Heat-bath dynamics of an Ising chain with a three-spin coupling

Each site of an infinite chain has a spin + or −. A configuration's weight has a factor 3 for each triple of consecutive spins whose product is + and 1/2 for each + spin. At rate 1 each site is redrawn given all the others. Bound the generator's gap Δ in equilibrium.

All bounds are rounded outwards (lower ones down, upper ones up), and net rates are rounded down. The percentage width comes from the printed bounds, as does the percentage after “at least”, which is rounded down.

Minus the generator is H = Σhᵢ, with projectors hᵢ = 1 − (conditional average over site i). In each context, with a dot for that site, the odds of +:− are
27:2 in ++·++ −−·−−
3:2 in ++·+− ++·−− +−·−− −+·++ −−·++ −−·−+
1:6 in ++·−+ +−·++ +−·−+ −+·+− −+·−− −−·+−
1:54 in +−·+− −+·−+

Path coupling gives Δ ≥ κ if a one-site difference between two copies always heals faster, by κ, than it spreads. It spreads to a neighbour at the difference of that neighbour's two flip rates. The worst contexts, one for each net rate:
context | healing rate | spreading rates at offsets −2,−1,1,2 | net
++++·++−− | 1 | 48/145, 160/203, 32/55, 16/35 | −1.16
++++·++++ | 1 | 48/145, 160/203, 160/203, 48/145 | −1.24
+++−·+−+− | 1 | 16/35, 160/203, 32/55, 16/35 | −1.29
++++·+++− | 1 | 48/145, 160/203, 160/203, 16/35 | −277/203
+++−·+−−− | 1 | 16/35, 160/203, 160/203, 16/35 | −1.50
So it fails.

H² is H plus anticommutators, and only nearby ones can be negative. They obey {hᵢ,hⱼ} ≥ −c(hᵢ + hⱼ), with c the largest canonical correlation below 1 between the two sites, given the rest. The leading cases at each distance, one for each nonzero value:
context | joint weights | c²
++··++ | [[27,2], [2,12]] | 320²/(29·14·29·14) = 25600/41209
++··+− | [[27,18], [2,108]] | 2880²/(45·110·29·126) = 1024/2233
+−··−+ | [[1,54], [54,36]] | 2880²/(55·90·55·90) = 1024/3025
++·+·++ | [[81,6], [6,4]] | 288²/(87·10·87·10) = 2304/21025
++·+·+− | [[27,18], [2,12]] | 288²/(45·14·29·30) = 768/5075
++·+·−+ | [[27,162], [2,108]] | 2592²/(189·110·29·270) = 2304/55825
++·−·++ | [[1,6], [6,4]] | 32²/(7·10·7·10) = 256/1225
++·−·+− | [[1,54], [6,36]] | 288²/(55·42·7·90) = 768/13475
+−·+·−+ | [[1,6], [6,324]] | 288²/(7·330·7·330) = 2304/148225
So c ≤ 160/203 and 16/35 at distances 1 and 2: H² ≥ (1 − 2Σc)H has coefficient −1.49 and fails.

The transfer matrix on ++, +−, −+, −− is [[3,2,0,0], [0,0,1,6], [1,6,0,0], [0,0,3,2]]/2. From 2x⁴ − 5x³ − 20x + 32 = 0 its top eigenvalue is 3.016, with left vector (1, 3.348, 3.032, 4.981) and right (1, 1.516, 1.674, 1.245). Unrounded, these give P(+++) = 0.0287, P(++−) = 0.0290, P(+−+) = 0.0535, P(+−−) = 0.2389, P(−++) = 0.0290, P(−+−) = 0.2635, P(−−+) = 0.2389, P(−−−) = 0.1185.

Upper bounds. A test function Σₓe^(ikx)uₓ gives Δ ≤ f/S, its Dirichlet form over its variance, per site. Below, [w] is 1 where the string w occurs and 0 elsewhere. For u = [−−] at k = 2π/3, f sums probability × rate × |change|² over one direction of each move that contributes: ++(−→+)−+ 0.0158 × 1/7 × 1; ++(−→+)−− 0.00785 × 3/5 × 1; −+(−→+)−+ 0.144 × 1/55 × 1; −+(−→+)−− 0.0714 × 1/7 × 1; +−(−→+)++ 0.0158 × 1/7 × 1; +−(−→+)+− 0.144 × 1/55 × 1; +−(−→+)−+ 0.0530 × 1/7 × 1; +−(−→+)−− 0.0263 × 3/5 × 1; −−(−→+)++ 0.00785 × 3/5 × 1; −−(−→+)+− 0.0714 × 1/7 × 1; −−(−→+)−+ 0.0263 × 3/5 × 1; −−(−→+)−− 0.0130 × 27/29 × 1. S is the Fourier sum of the covariances at all distances, and both come from unrounded values. The best few distinct bounds from each length of string, with k the best multiple of π/2 or π/3 for each u:
u | mean | covariance at distance 0, 1, … | k | S | f | Δ ≤
spin | −0.300 | 0.910, −0.260, −0.162 | 2π/3 | 2.20 | 0.413 | 0.188
[+−] | 0.292 | 0.207, −0.0855, −0.0373 | 2π/3 | 0.5492 | 0.1230 | 0.224
[−−] | 0.357 | 0.230, −0.00926, −0.0885 | 2π/3 | 0.526 | 0.0908 | 0.173
[+−−] | 0.239 | 0.182, −0.0571, −0.0571 | 2π/3 | 0.5057 | 0.1214 | 0.241
[−+−] | 0.263 | 0.194, −0.0694, −0.0260 | 2π/3 | 0.501 | 0.0888 | 0.178
[+−−+] | 0.160 | 0.134, −0.0255, −0.0255, 0.0531 | 2π/3 | 0.379 | 0.0778 | 0.206
Optimizing u on 3, 4, 5, 7, 9 sites (4, 8, 16, 64, 256 parameters, 0.6 s) gives Δ ≤ 0.139, 0.137, 0.136, 0.1347, 0.1345 at k = 2π/3.

Lower bounds. Let εₘ be the least nonzero level of m consecutive terms with the worst fixed boundary. Terms more than 2 apart commute, so their products are ≥ 0, and ‖h‖ ≤ 1. Squaring the block and adding its translates, as Knabe did, then gives Δ ≥ (mεₘ − 2²)/(m − 2), which no length below makes positive. A semidefinite program also finds a γ for which H² − γH splits into positive m-term pieces and positive distant products, so Δ ≥ γ.
m | largest matrix | εₘ ≥ | that boundary | unknowns in the program | γ | seconds
3 | 8 | 0.2127 | ++…++ | 96 | 0.0936 | 0.06
4 | 16 | 0.2181 | −+…−− | 448 | 0.108 | 0.1
5 | 32 | 0.1641 | −−…−− | 1920 | 0.117 | 2
6 | 64 | 0.1718 | +−…−− | 7936 | 0.1248 | 79
7 | 128 | 0.1710 | −+…−− | – | not run | 0.2
8 | 256 | 0.1489 | −−…−− | – | not run | 0.8

So 0.1248 ≤ Δ ≤ 0.1345, a width of 7.2% of the upper bound. The level ε₈ exceeds Δ by at least 10%.